A gap from dropping squares of the density: one Si–H σ bond and one Si–Si σ bond of trisilane with its Si2–H8 bond stretched to 2.00 Å

Trisilane (H₈Si₃, SMILES [SiH3][SiH2][SiH3], with its heavy atoms numbered from the left), with its Si2–H8 bond stretched from 1.47 to 2.00 Å. Bond lengths in Å: Si1–Si2 2.31. We keep 4 electrons in 4 localized RHF/6-31G orbitals, and freeze the other 46. Filled in the mean field: 1 = σ(Si1–Si2), 2 = σ(Si2–H8). Empty: 3 = σ*(Si1–Si2), 4 = σ*(Si2–H8).
H = Σ h_pq E_pq + ½ Σ (pq|rs) (E_pq E_rs − δ_qr E_ps), where E_pq = a†_p↑ a_q↑ + a†_p↓ a_q↓. It is defined by these rounded integrals, in millihartree, with h_pq = h_qp and (pq|rs) = (qp|rs) = (rs|pq). Any others are small, and are set to zero.
h11 = −1495, h22 = −1362, h33 = −900, h44 = −1055, h12 = −68, h13 = 92, h14 = −43, h23 = 28, h24 = −27, h34 = 51
(11|11) = 468, (11|22) = 243, (11|33) = 379, (11|44) = 274, (22|22) = 457, (22|33) = 233, (22|44) = 427, (33|33) = 344, (33|44) = 258, (44|44) = 434
(12|12) = 10, (13|13) = 78, (14|14) = 17, (23|23) = 11, (24|24) = 126, (34|34) = 14
(11|12) = 2, (11|13) = −6, (11|14) = −2, (11|23) = −22, (11|24) = 56, (11|34) = −7, (22|12) = 17, (22|13) = −46, (22|14) = 25, (22|23) = 6, (22|24) = −73, (22|34) = −15, (33|12) = 2, (33|23) = −14, (33|24) = 49, (33|34) = −3, (44|12) = 13, (44|13) = −56, (44|14) = 17, (44|23) = 5, (44|24) = −54, (44|34) = −9
(12|13) = −10, (12|14) = 12, (12|23) = −6, (12|24) = 5, (12|34) = −9, (13|14) = −5, (13|23) = −4, (13|24) = −18, (13|34) = −1, (14|23) = −7, (14|24) = −3, (14|34) = −14, (23|24) = −9, (23|34) = 10, (24|34) = 6

The aim is a proved window on the lowest singlet level, with a gap that comes from an operator below H whose levels can be written down. The exact low levels and their states were computed first, by diagonalization. No proof relies on them, but they were used to pose the problem, and help to choose where to start, which bounds to try or keep and when to stop. A ket such as |2ud0⟩ is the normalized, spin-adapted configuration with those occupations n1, n2, …, where u and d are single electrons that raise and lower the running spin by ½ (Condon–Shortley phases, creators in orbital order). Numbers are shown rounded, so 0.00 need not be exactly zero, and bounds are rounded outwards. Any number whose inputs aren't all shown comes from unrounded values, and a list of the lowest or largest may stop within a tie.

Setting up
E₁ ≤ E₂ ≤ … are the levels of H on the 20 singlet configurations of 4 electrons.
Measure energies from ⟨2200|H|2200⟩ = 2h11 + 2h22 + (11|11) + (22|22) + 4(11|22) − 2(12|12) = −2·1495 − 2·1362 + 468 + 457 + 4·243 − 2·10 = −3837. The mean field of |2200⟩, F_pq = h_pq + Σ_r n_r [(pq|rr) − ½(pr|rq)], has F11 = −551, F22 = −429, F33 = 235, F44 = 204, F12 = −49 and F34 = 21.
The lowest diagonal energies:
  |2200⟩ at 0
  ⟨2ud0|H|2ud0⟩ = F33 − F22 − (22|33) + 2(23|23) = 235 + 429 − 233 + 2·11 = 453 (σ(Si2–H8) → σ*(Si1–Si2))
  ⟨2u0d|H|2u0d⟩ = F44 − F22 − (22|44) + 2(24|24) = 204 + 429 − 427 + 2·126 = 458 (σ(Si2–H8) → σ*(Si2–H8))
  ⟨u20d|H|u20d⟩ = F44 − F11 − (11|44) + 2(14|14) = 204 + 551 − 274 + 2·17 = 515 (σ(Si1–Si2) → σ*(Si2–H8))
  |u2d0⟩ at 563

A trial state for E₁
Let ψ be the normalized lowest state in a trial space of selected configurations, with the mean μ (an upper bound), the residual r = (H − μ)ψ and the variance σ² = |r|². Select |2200⟩. Then μ = 0.0 and σ² = 23600. Adding a configuration f, with residual r and Δ = H_ff − μ, should lower μ by the second-order gain √(Δ²/4 + r²) − Δ/2 ≈ r²/Δ. Each addition cancels its share of σ², but brings new residuals.
Candidates to add:
  |2002⟩ (σ(Si2–H8)² → σ*(Si2–H8)²): r = 126, Δ = 701, gain 22, share 67%
  |udud⟩: r = 25, Δ = 747, gain 0.84, share 3%
  |0220⟩ (σ(Si1–Si2)² → σ*(Si1–Si2)²): r = 78, Δ = 1024, gain 5.9, share 26%
Add |2002⟩ and |0220⟩, the best two of these for μ. Then μ = −27.58 and σ² = 2320. If the first level is E and the second is at least β > μ, then ⟨(H − E)(H − β)⟩ ≥ 0 gives Temple's bound E ≥ μ − σ²/(β − μ), whose last term is the loss.

Dropping every square
For any occupations ν, put ρ_pp = n_p − ν_p and, for p < q, ρ_pq = E_pq + E_qp. With a and b running over these pairs, H = c + Σ u_a ρ_a + W, where W = ½ Σ (a|b) ρ_a ρ_b and u_pq = h_pq + Σ_r [ν_r (pq|rr) − ½(pr|rq)]. Any part of W with a positive definite matrix is a sum of squares and can be dropped, as in Onsager's argument.
Take ν from |2200⟩, so that u_pq = F_pq + ½ Σ_r (ν_r − 1)(pr|rq):
  u11 = −551 + ½(468 + 10 − 78 − 17) = −359.5
  u22 = −429 + ½(10 + 457 − 11 − 126) = −264
  u33 = 235 + ½(78 + 11 − 344 − 14) = 100.5
  u44 = 204 + ½(17 + 126 − 14 − 434) = 51.5
  u12 = −36, u13 = 1, u14 = −6.5, u23 = 2, u24 = −8.5, u34 = 20
There W has the mean ½ Σ (pq|pq)⟨ρ_pq²⟩ = 78 + 17 + 11 + 126 = 232, so c = −232. The rounded matrix (a|b) is positive definite, by an exact check, once 1 is added to each (pq|pq) with p < q. As ρ_pq² ≤ 4, this shows that W ≥ −½·1·4·6 = −12. That leaves the one-electron operator 1003 + Σ u_pq E_pq. Rotating the orbitals to diagonalize u turns its diagonal into −371.7, −252.1, 107.6 and 44.7. The lowest fillings in this sector:
  2200, one singlet: 1003 − 2·371.7 − 2·252.1 = −244.6
  2101, one singlet: −244.65 + 252.08 + 44.7 = 52.1
  2110, one singlet: −244.6 + 252.1 + 107.6 = 115.1
So E₁ ≥ −245 and E₂ ≥ 52. With β = 52, E₁ ≥ −27.58 − 2320/79.6 = −56.8.

Keeping squares within bonds
To keep more, split the orbitals into pieces, and keep back from W some squares within single pieces. Borrow ½ε ρ_pq² for each pair across pieces, with ε the least whole number that makes the rest positive definite given Σ ρ_pp = 0. For such a pair u ρ_pq − ½ε ρ_pq² ≥ −(|u| + ε) m, where m can be n_p + n_q, 2 or 4 − n_p − n_q, and we take these for ν_p + ν_q below, at and above 2. What remains is a sum of independent pieces, whose levels add.
The pieces are (1,3) and (2,4). With nothing kept, ε = 1 and level 2 is β = 4, with the second singlet of (2,4). Each round scans a grid of multiples for each square, and a grid of changes to all of them at once. Each row is the best of one scan.
Changing these multiples of squares, with any others as they were (a negative one is borrowed):
  15ρ13²: ε = 1, β = 33
  20(ρ24 + 0.1(ρ44 − ρ22))²: ε = 1, β = 74
  −25(ρ11 + ρ33)²: ε = 1, β = 4
  10ρ13² and 10(ρ24 + 0.1(ρ44 − ρ22))²: ε = 1, β = 65
Keep 20(ρ24 + 0.1(ρ44 − ρ22))². Level 2 then has three electrons in (1,3) and one electron in (2,4). Another round finds nothing worth keeping.
Keeping 20(ρ24 + 0.1(ρ44 − ρ22))², an exact check allows ε = 1. The pairs across pieces take c to −253 and the u_pp to −322.5, −227, 79.5 and 30.5. Each piece's levels, for 0, 1, 2, … electrons:
  (1,3): 645; 322, 725; singlets 0.00, 402, 804 and triplet 402; 79, 482; 159
  (2,4): 455; 247, 506; singlets 37, 338, 561 and triplet 258; 51, 310; 62
The lowest sums that can be a singlet:
  nothing excited: −253 − 0.00 + 36.8 = −216.2
  three electrons in (1,3) and one electron in (2,4): −253 + 79.5 + 247.2 = 73.7
  the second singlet of (2,4): −253 − 0.00 + 338.4 = 85.4
So E₁ ≥ −217 and E₂ ≥ 73. With β = 73, E₁ ≥ −27.58 − 2320/100.6 = −50.7.
Keeping the Coulomb terms was also tried, but no try beats the β = −6 of a diagonal bound without them (computed), so it isn't used. Treating the lowest few configurations exactly was also tried, and gives β = 274 in the best try (computed), but the simpler bounds above are kept.

Improving the trial state for E₁
Candidates to add:
  |20ud⟩ (σ(Si2–H8)² → σ*(Si1–Si2) σ*(Si2–H8)): r = −0.983·12.7 − 0.17·46.7 = −20.4, Δ = 871, gain 0.48, share 18%
  |ud20⟩: r = 0.983·5.7 + 0.073·61 = 10, Δ = 940, gain 0.11, share 4%
  |uudd⟩: r = 0.983·19 − 0.17·31 − 0.073·31 = 11, Δ = 959, gain 0.13, share 5%
  |udud⟩ (σ(Si1–Si2) σ(Si2–H8) → σ*(Si1–Si2) σ*(Si2–H8)): r = 0.983·25 = 24.6, Δ = 775, gain 0.78, share 26%
  |ud02⟩: r = 0.17·52 + 0.983·4.2 = 13, Δ = 844, gain 0.20, share 7%
  |0202⟩ (σ(Si1–Si2)² → σ*(Si2–H8)²): r = 0.983·17 − 0.17·10 − 0.073·14 = 14, Δ = 1378, gain 0.14, share 8%
  |0022⟩ (σ(Si1–Si2)² σ(Si2–H8)² → σ*(Si1–Si2)² σ*(Si2–H8)²): r = −0.17·78 − 0.0729·126 = −22.4, Δ = 1737, gain 0.29, share 22%
Add all but |ud20⟩ and |uudd⟩, the best five of these for the window. Then μ = −29.38 and σ² = 338. So E₁ ≥ −29.376 − 338.3/102.38 = −32.69. From here, aim for a window of at most 2 on E₁.
The largest |r| are 9.3 on |2020⟩, 8.4 on |ud20⟩ and 8.3 on |02ud⟩. Add all above 5, which takes the trial space from eight to 12 configurations. Then μ = −29.65 and σ² = 74.4. So E₁ ≥ −29.65 − 74.4/103 = −30.38.

Result
So E₁ lies in [−30.38, −29.65], a window of 0.73. Diagonalization gives E₁ = −29.741 and E₂ = 375 (computed).
Temple's loss with each β, for the states with σ² = 2320 and 74.4:
  no squares kept, β = 52: 29 and 0.91
  squares within bonds, β = 73: 23 and 0.72
  the exact E₂, β = 375: 5.8 and 0.18

A second case: one Si–H σ bond and one Si–Si σ bond of trisilane with its Si2–H8 bond stretched to 2.35 Å

Trisilane (H₈Si₃, SMILES [SiH3][SiH2][SiH3], with its heavy atoms numbered from the left), with its Si2–H8 bond stretched from 1.47 to 2.35 Å. Bond lengths in Å: Si1–Si2 2.31. We keep 4 electrons in 4 localized RHF/6-31G orbitals, and freeze the other 46. Filled in the mean field: 1 = σ(Si1–Si2), 2 = σ(Si2–H8). Empty: 3 = σ*(Si1–Si2), 4 = σ*(Si2–H8).
Now H has these integrals:
h11 = −1474, h22 = −1237, h33 = −875, h44 = −1049, h12 = −49, h13 = 84, h14 = −35, h23 = 24, h24 = −39, h34 = 50
(11|11) = 469, (11|22) = 228, (11|33) = 379, (11|44) = 267, (22|22) = 417, (22|33) = 217, (22|44) = 392, (33|33) = 344, (33|44) = 249, (44|44) = 404
(12|12) = 10, (13|13) = 78, (14|14) = 18, (23|23) = 9, (24|24) = 126, (34|34) = 14
(11|12) = −2, (11|13) = −8, (11|14) = −4, (11|23) = −21, (11|24) = 62, (11|34) = −4, (22|12) = 16, (22|13) = −40, (22|14) = 22, (22|23) = 8, (22|24) = −72, (22|34) = −15, (33|12) = −1, (33|13) = 1, (33|14) = −1, (33|23) = −15, (33|24) = 53, (33|34) = −1, (44|12) = 13, (44|13) = −53, (44|14) = 14, (44|23) = 6, (44|24) = −43, (44|34) = −9
(12|13) = −10, (12|14) = 12, (12|23) = −5, (12|24) = 4, (12|34) = −9, (13|14) = −5, (13|23) = −4, (13|24) = −20, (13|34) = −1, (14|23) = −7, (14|24) = −1, (14|34) = −14, (23|24) = −10, (23|34) = 8, (24|34) = 7

The aim is a proved window on the lowest singlet level, with a gap that comes from an operator below H whose levels can be written down. Again the exact levels and states were used to pose the problem, and help to choose where to start, which bounds to try or keep and when to stop.

Setting up
E₁ ≤ E₂ ≤ … are the levels of H on the 20 singlet configurations of 4 electrons.
Measure energies from ⟨2200|H|2200⟩ = 2h11 + 2h22 + (11|11) + (22|22) + 4(11|22) − 2(12|12) = −2·1474 − 2·1237 + 469 + 417 + 4·228 − 2·10 = −3644. The mean field of |2200⟩ has F11 = −559, F22 = −374, F33 = 230, F44 = 125, F12 = −35 and F34 = 27, with the rest at most 1 in size.
The lowest diagonal energies:
  |2200⟩ at 0
  ⟨2u0d|H|2u0d⟩ = F44 − F22 − (22|44) + 2(24|24) = 125 + 374 − 392 + 2·126 = 359 (σ(Si2–H8) → σ*(Si2–H8))
  ⟨2ud0|H|2ud0⟩ = F33 − F22 − (22|33) + 2(23|23) = 230 + 374 − 217 + 2·9 = 405 (σ(Si2–H8) → σ*(Si1–Si2))
  |u20d⟩ at 453

A trial state for E₁
Select |2200⟩. Then μ = 0.0 and σ² = 23900.
Candidates to add:
  |2002⟩ (σ(Si2–H8)² → σ*(Si2–H8)²): r = 126, Δ = 503, gain 30, share 66%
  |uudd⟩: r = 22.5, Δ = 832.5, gain 0.61, share 2%
  |udud⟩: r = 27, Δ = 649.5, gain 1.1, share 3%
  |0220⟩ (σ(Si1–Si2)² → σ*(Si1–Si2)²): r = 78, Δ = 1031, gain 5.9, share 25%
Add |2002⟩ and |0220⟩, the best two of these for μ. Then μ = −35.2 and σ² = 2780.

Dropping every square
Take ν from |2200⟩, so that u_pq = F_pq + ½ Σ_r (ν_r − 1)(pr|rq):
  u11 = −559 + ½(469 + 10 − 78 − 18) = −367.5
  u22 = −374 + ½(10 + 417 − 9 − 126) = −228
  u33 = 230 + ½(78 + 9 − 344 − 14) = 94.5
  u44 = 125 + ½(18 + 126 − 14 − 404) = −12
  u12 = −25.5, u13 = 1, u14 = −5.5, u23 = 3, u24 = −11.5, u34 = 24.5
There W has the mean ½ Σ (pq|pq)⟨ρ_pq²⟩ = 78 + 18 + 9 + 126 = 231, so c = −231. The matrix (a|b) is positive definite, by an exact check, so W ≥ 0. That leaves the one-electron operator 960 + Σ u_pq E_pq. Rotating the orbitals to diagonalize u turns its diagonal into −372.2, −224.0, 99.9 and −16.6. The lowest fillings in this sector:
  2200, one singlet: 960 − 2·372.2 − 2·224.0 = −232.4
  2101, one singlet: −232.435 + 224.04 − 16.649 = −25.04
  2110, one singlet: −232.4 + 224.0 + 99.9 = 91.5
So E₁ ≥ −233 and E₂ ≥ −26. With β = −26, E₁ ≥ −35.2 − 2780/9.20 = −338.

Keeping squares within bonds
The pieces are (1,3) and (2,4). With nothing kept, ε = 0 and level 2 is β = −82, with the second singlet of (2,4).
Changing these multiples of squares:
  20(ρ13 + 0.1(ρ33 − ρ11))²: ε = 1, β = −50
  25(ρ24 + 0.1(ρ44 − ρ22))²: ε = 2, β = 7
  −75(ρ11 + ρ33)²: ε = 0, β = −82
  15(ρ13 + 0.1(ρ33 − ρ11))², 15(ρ24 + 0.1(ρ44 − ρ22))² and −25(ρ11 + ρ33)²: ε = 0, β = 8
Keep 15(ρ13 + 0.1(ρ33 − ρ11))², 15(ρ24 + 0.1(ρ44 − ρ22))² and −25(ρ11 + ρ33)². Level 2 then has the second singlet of (2,4).
Changing these multiples of squares:
  20(ρ13 + 0.1(ρ33 − ρ11))²: ε = 1, β = 11
  20(ρ24 + 0.1(ρ44 − ρ22))²: ε = 1, β = 22
  −10(ρ11 + ρ33)²: ε = 0, β = 8
  20(ρ13 + 0.1(ρ33 − ρ11))² and 20(ρ24 + 0.1(ρ44 − ρ22))²: ε = 5, β = 7
Keep 20(ρ24 + 0.1(ρ44 − ρ22))². Level 2 then has the second singlet of (2,4). Another round finds nothing worth keeping.
Keeping 15(ρ13 + 0.1(ρ33 − ρ11))² + 20(ρ24 + 0.1(ρ44 − ρ22))² − 25(ρ11 + ρ33)², an exact check allows ε = 1. The pairs across pieces take c to −252 and the u_pp to −341, −201.5, 69 and −37.5. Each piece's levels, for 0, 1, 2, … electrons:
  (1,3): 583; 331, 742; singlets 29, 470, 854 and triplet 411; 59, 470; 39
  (2,4): 404; 222, 387; singlets 35, 245, 376 and triplet 165; −17, 148; −74
The lowest sums that can be a singlet:
  nothing excited: −252 + 28.85 + 34.7 = −188.45
  the second singlet of (2,4): −252 + 28.85 + 245.33 = 22.2
  three electrons in (1,3) and one electron in (2,4): −252 + 59.03 + 221.63 = 28.7
So E₁ ≥ −189 and E₂ ≥ 22. With β = 22, E₁ ≥ −35.2 − 2780/57.2 = −84.
Keeping the Coulomb terms was also tried, but no try beats the β = −98.5 of a diagonal bound without them (computed), so it isn't used. Treating the lowest few configurations exactly was also tried, and gives β = 163 in the best try (computed), but the simpler bounds above are kept.

Improving the trial state for E₁
Candidates to add:
  |2u0d⟩: r = −0.23·42 + 0.971·1.4 = −8.3, Δ = 394, gain 0.17, share 2%
  |20ud⟩ (σ(Si2–H8)² → σ*(Si1–Si2) σ*(Si2–H8)): r = −0.971·14 − 0.23·54 = −26, Δ = 735, gain 0.92, share 24%
  |uudd⟩: r = 0.971·22.5 − 0.227·34.6 − 0.071·35 = 11.5, Δ = 868, gain 0.15, share 5%
  |udud⟩ (σ(Si1–Si2) σ(Si2–H8) → σ*(Si1–Si2) σ*(Si2–H8)): r = 0.971·27 − 0.23·2 − 0.071·2 = 25.6, Δ = 685, gain 0.96, share 24%
  |02ud⟩: r = −0.971·7.1 − 0.071·41 = −9.8, Δ = 1044, gain 0.092, share 3%
  |0202⟩: r = 0.971·18 − 0.23·10 − 0.071·14 = 14, Δ = 1244, gain 0.16, share 7%
  |0022⟩ (σ(Si1–Si2)² σ(Si2–H8)² → σ*(Si1–Si2)² σ*(Si2–H8)²): r = −0.227·78 − 0.071·126 = −26.7, Δ = 1547, gain 0.46, share 26%
Add |20ud⟩, |udud⟩, |0202⟩ and |0022⟩, the best four of these for the window. Then μ = −37.6 and σ² = 441. So E₁ ≥ −37.62 − 441/59.6 = −45.1. Choosing by gain gives μ = −37.6, σ² = 579, E₁ ≥ −47.4. From here, aim for a window of at most 2 on E₁.
The largest |r| are 8.7 on |02ud⟩, 8.6 on |2u0d⟩ and 7.6 on |2020⟩. Totals above each cut:
  above 5: seven configurations, gain 0.53, share 89%
  above 3: 10 configurations, gain 0.58, share 98%
Add all above 5, and then any whose new residuals are above it, which takes the trial space from seven to 15 configurations. Then μ = −38.18 and σ² = 43.4. So E₁ ≥ −38.18 − 43.4/60.2 = −38.91.

Result
So E₁ lies in [−38.91, −38.18], a window of 0.73. Diagonalization gives E₁ = −38.226 and E₂ = 309 (computed).
Temple's loss with each β, for the states with σ² = 2780 and 43.4:
  no squares kept, β = −26: 300 and 3.6
  squares within bonds, β = 22: 49 and 0.72
  the exact E₂, β = 309: 8.1 and 0.125